Inner projections for two particles on a 3-sphere, with inverse-quartic repulsion

Two spin-½ fermions on the surface of a 3-sphere in ℝ⁴ have H = −½(∇₁² + ∇₂²) + V, with V = 20/r⁴ along the chord r, for unit radius. E is the lowest level of symmetry ³D°, whose states are functions of r times (x₁y₂ − x₂y₁)(z₁ + z₂) + (x₁z₂ − x₂z₁)(y₁ + y₂).

Bounds are rounded outwards (lower ones down, upper ones up). Gaps come from the printed numbers.

Write the state as f(r) times the free state with orbital momenta 1 and 2. On f, H = 11/2 + K + V, and means ⟨…⟩ have the weight r⁴(4 − r²)^(5/2) on [0, 2]. Here Krᵏ = ¼k(k + 10) rᵏ − k(k + 3) rᵏ⁻², so Kr = −4/r + (11/4)r and Kr² = −10 + 6r². Its levels are 0, 6, 14, 24, … ⟨Krᵏ⟩ = 0 and ⟨r⟩ = μ = (8192/2079)/π ≈ 1.254254 give ⟨r⁻¹⟩ = (11/16)μ, ⟨r²⟩ = 5/3, ⟨r³⟩ = (24/13)μ, ⟨r⁴⟩ = 10/3, ⟨r⁵⟩ = (256/65)μ, ⟨r⁶⟩ = 15/2, ⟨r⁷⟩ = (2048/221)μ and ⟨r⁸⟩ = 55/3.

Schwarz's inequality gives V ≥ |g⟩⟨g|/⟨g²/V⟩ for any g. Choosing g = (K − ε)f makes this weaker repulsion solvable: it lifts as many of K's levels above ε as the quadratic form G = ⟨fg⟩ + ⟨g²/V⟩ has negative directions. Try f = 1, with Kf = 0 and 1/V = r⁴/20:
⟨r⁴f²⟩ = ⟨r⁴⟩ = 10/3.
So G = (1/6)ε² − ε, negative from 0 to 6.000. Hence E − 11/2 ≥ 6.000.

At ε = 6.088, two levels must be lifted:
f = 1 − 0.34r − 0.23r²
g = 1.36/r − 3.788 + 1.13492r + 0.02024r²
⟨fg⟩ ≈ −0.2243
⟨g²/V⟩ ≈ 0.2097;
f = 1 − 3.6r + 3.2r²
g = 14.4/r − 38.088 + 12.0168r − 0.2816r²
⟨fg⟩ ≈ ⟨14.4/r − 89.928 + 195.2136r − 165.4237r² + 39.46752r³ − 0.90112r⁴⟩ ≈ −19.9844
⟨g²/V⟩ ≈ ⟨10.368r² − 54.84672r³ + 89.83898r⁴ − 46.17509r⁵ + 8.292732r⁶ − 0.3383931r⁷ + 0.003964928r⁸⟩ ≈ 19.9809.
G ≈ [[−0.0146, −0.000423], [−0.000423, −0.0035]] is negative definite, so E − 11/2 ≥ 6.088. Bazley's projection on 1, 2, 4, 8 and 16 of K's eigenfunctions gives 6.000, 6.000, 6.0872, 6.092323 and 6.092360382.

Building f from the first n of 1, r, r², …, with Rayleigh–Ritz in the same, encloses E − 11/2. Gaps are relative to V's shift of this level, about 6.09.
n | lower | upper | gap | time
2 | 5.99 | 8.51 | 41% | 10 ms
3 | 6.088 | 6.182 | 1.5% | 10 ms
4 | 6.089 | 6.104 | 0.25% | 20 ms
6 | 6.09232 | 6.09295 | 0.010% | 20 ms
8 | 6.092349 | 6.092374 | 0.00041% | 30 ms
12 | 6.09236037 | 6.09236073 | 5.9×10⁻⁶% | 60 ms
16 | 6.0923604253 | 6.0923604309 | 9.2×10⁻⁸% | 0.11 s
So 11.5923604253 ≤ E ≤ 11.5923604309.